Weighted cluster bounds for the ionic Hubbard model on the Lieb lattice at n = 1

Spin-½ electrons move on an infinite two-dimensional lattice with sites A, B and C in each cell. Each cell's bonds, with the far end's cell offset in brackets, are A–B, A–C, B–A(1,0), C–A(0,1). Coordination numbers are 4 for A, and 2 for B and C.

  H = −Σ_bonds t T_ij + Σ_sites [(U/2) q_i² + ε q_i],

with T_ij = Σ_σ (c†_iσ c_jσ + h.c.) and q_i = n_i − 1. Here t = 1 and U = 2; ε = −2 on A; ε = 2 on B and C. There is n = 1 electron per site, and e is the ground-state energy per site. How well do clusters of 2 to 8 sites, and stars, bound e from below?

Bounds are rounded outwards (lower ones down, upper ones up), and levels are rounded down unless marked “about”. Unless stated otherwise, gaps and percentages come from the printed numbers.

Single bonds. Sharing each site's terms equally among its bonds writes H − μ Σ q_i, with μ = 3.3, as a sum of two-site operators h.
  4 per cell (1 = A, 2 = B): h = −T_12 + 0.25 q_1² + 0.5 q_2² − 1.325 q_1 − 0.65 q_2. Its covalent and two ionic singlets form [[0, −√2, −√2], [−√2, 0.075, 0], [−√2, 0, 1.425]]. With N = 0 to 4 electrons the lowest levels are 2.725, 0.3401, −1.7366, −1.7143 and −1.225.
A cell has ⟨Σ q_i⟩ = 0, so e ≥ 4 × (−1.7366)/3 ≥ −2.3155.

Stars. Give each site its own terms, with μ = 1, and half of each of its bonds. Its neighbours then enter through a single orbital 2, with hopping ½√(Σt²).
  A: Σt² = 4 × 1², so h = −T_12 + q_1² − 3 q_1, with lowest levels 4, 2 − √5 ≥ −0.2361, −2.7986, −1 − √2 ≥ −2.4143 and −2 for N = 0 to 4.
  B and C: Σt² = 2 × 1², so h = −√0.5 T_12 + q_1² + q_1, with lowest levels 0, −0.5√2 ≥ −0.7072, −1.1701, 1 − 0.5√6 ≥ −0.2248 and 2 for N = 0 to 4.
So e ≥ [−2.7986 + 2 × (−1.1701)]/3 ≥ −1.7130.

Upper bounds come from trial states. Uncorrelated sites, filled at random so as to minimize just the on-site terms, have energy −2/3. A Hartree–Fock state (local spins up to 0.27, a net spin of 0.17 per site) gives e ≤ −1.3433. Separate strips holding 15/16 of the bonds, in matrix-product states of bond dimension 50, give e ≤ −1.2667. A gap is the distance from a lower bound to −1.3433, relative to the energy −2/3 + 1.3433 ≈ 0.6766 gained over the uncorrelated sites.

Anderson's clusters. Averaging a ground state over the lattice's symmetries keeps its energy and gives equivalent terms equal means. The equivalent sites are B ~ C. So if a cluster operator h has the same total coefficient, for each type of term, as one cell of H − μ Σ q_i, then 3e = ⟨h⟩, which is at least the lowest level λ of h over all sectors of particle number and Sᶻ. Each bound has its own best μ, and a cluster's means refer to a mixture of the lowest states of h with the right density. The table gives the lower bound on e when each total is shared equally, and when the shares are optimized. Sites are named by position, so B10 is site B of cell (1,0).
row | sites | shape | bonds | largest sector | equal weights | optimized | gap | seconds
(a) | A00 B00 C00 | path | 2 | 9 | −1.8430 | −1.8430 | 74% | <0.1
(b) | A00 B00 A10 | path | 2 | 9 | −2.0825 | −2.0825 | 109% | <0.1
(c) | B01 C10 A11 B11 | star | 3 | 36 | −1.5677 | −1.5677 | 33% | <0.1
(d) | A00 B00 C00 A01 | path | 3 | 36 | −1.8590 | −1.7745 | 64% | 0.1
(e) | B01 C10 A11 B11 C11 | star | 4 | 100 | −1.4082 | −1.4082 | 9.6% | <0.1
(f) | A01 B01 C10 A11 B11 C11 | tree | 5 | 400 | −1.6056 | −1.4050 | 9.1% | 0.6
(g) | B00 B01 A10 B10 C10 A11 B11 | tree | 6 | 1225 | −1.5480 | −1.5298 | 28% | 1
(h) | A01 B01 A10 C10 A11 B11 C11 | tree | 6 | 1225 | −1.6705 | −1.4030 | 8.8% | 2
(i) | A00 B00 C00 A01 B01 A10 C10 A11 | 8-ring | 8 | 4900 | −1.6885 | −1.6885 | 51% | 2
(j) | A01 B01 A10 C10 A11 B11 C11 A12 | tree | 7 | 4900 | −1.7251 | −1.4012 | 8.6% | 11
With equal weights (d), (f), (g), (h), (i) and (j) each lose to some smaller cluster. Optimized, (f) with 6 sites beats every equal-weight row. At equal size, optimized (j) beats (i) despite having fewer bonds.

Number the sites as listed, from 1. Row (d) has bonds 12 13 34. Its optimized weights, at μ = 1.75, round to
  h = −1.56 T_12 − 1.89 T_13 − 0.55 T_34 + 0.98 q_1² + 0.02 q_4² + 0.52 q_2² + 1.48 q_3² − 3.41 q_1 − 0.34 q_4 − 0.02 q_2 + 0.52 q_3.
With 0, 1, 2, … electrons the lowest levels are about 6.25, 0.61, −3.87, −4.69, −5.325, −5.322, −4.94, −3.17, −0.25. The proved minimum gives e ≥ −5.3246/3 ≥ −1.7749. A separate certificate, not shown, has less rounded coefficients, and its own minimum over all particle numbers gives −1.7745.

Row (f) has bonds 12 24 34 45 46. Its optimized weights, at μ = 1.18, round to
  h = −0.07 T_12 − 1.05 T_24 − 2.88(T_34 + T_45 + T_46)/3 − 0.05 q_1² + 1.05 q_4² + 0.83 q_2² + 1.17(q_3² + q_5² + q_6²)/3 − 0.01 q_1 − 3.17 q_4 + 0.61 q_2 + 1.03(q_3 + q_5 + q_6)/3.
The levels are about 4.54, −0.47, −4.07, −4.197, −4.208, −4.214, −4.214, −4.216, −3.73, −3.12, −2.24, −0.55, 1.46. The proved minimum gives e ≥ −4.2157/3 ≥ −1.4053. A separate certificate with less rounded coefficients gives −1.4050.

Row (h) has bonds 12 25 34 45 56 57. In its certificate, at μ = 1.23, h is the sum over rows of the coefficient times the average of the operators.
operators | equal share | mean at equal shares (uncertified) | optimized coefficient, rounded
T_ij, total −4:
  T_12, T_34 | 1/3 | 1.38 | −0.12
  T_25, T_45 | 1/3 | 0.84 | −2.02
  T_56, T_57 | 1/3 | 0.88 | −1.86
q_i² on A, total 1:
  q_1², q_3² | 2/3 | 0.68 | −0.08
  q_5² | 1/3 | 0.56 | 1.08
q_i² on B and C, total 2:
  q_2², q_4² | 1/2 | 0.54 | 1.37
  q_6², q_7² | 1/2 | 0.24 | 0.63
q_i on A, total −3.23:
  q_1, q_3 | 2/3 | 0.64 | −0.01
  q_5 | 1/3 | 0.43 | −3.22
q_i on B and C, total 1.54:
  q_2, q_4 | 1/2 | −0.43 | 0.99
  q_6, q_7 | 1/2 | −0.15 | 0.55
The levels are about 4.69, −0.37, −3.98, −4.12, −4.203, −4.212, −4.212, −4.211, −4.206, −4.204, −3.79, −3.19, −2.30, −0.61, 1.31. The proved minimum gives e ≥ −4.2121/3 ≥ −1.4041. A separate certificate with less rounded coefficients gives −1.4030. Equal weights let ⟨T_12⟩ exceed ⟨T_25⟩ by 0.54, and the optimum brings both to about 0.81.

Reweighting (h) gains 0.2675, or 82% of its gap at equal weights. By the unrounded bounds of separate runs, reweighting only q_i² gives 23% of that gain, only T_ij gives 23% and only q_i gives 16%. Reweighting all but q_i² gives 93%, all but T_ij gives 28% and all but q_i gives 69%.

The gap 0.0597 of (h) splits among the terms of H by the difference of their uncertified means:
term | coefficient per site | mean in the bound | in the best trial state | part of the gap
T_ij | −4/3 | 0.8099 | 0.7571 | 0.0704
q_i² on A | 1/3 | 0.6387 | 0.6941 | 0.0185
q_i² on B and C | 2/3 | 0.3439 | 0.4061 | 0.0415
q_i on A | −2/3 | 0.5739 | 0.6270 | −0.0354
q_i on B and C | 4/3 | −0.2870 | −0.3135 | −0.0353

Result: −1.4012 ≤ e ≤ −1.3433, a gap of 8.6%. The lower bound comes from row (j), by a separate certificate that is not shown.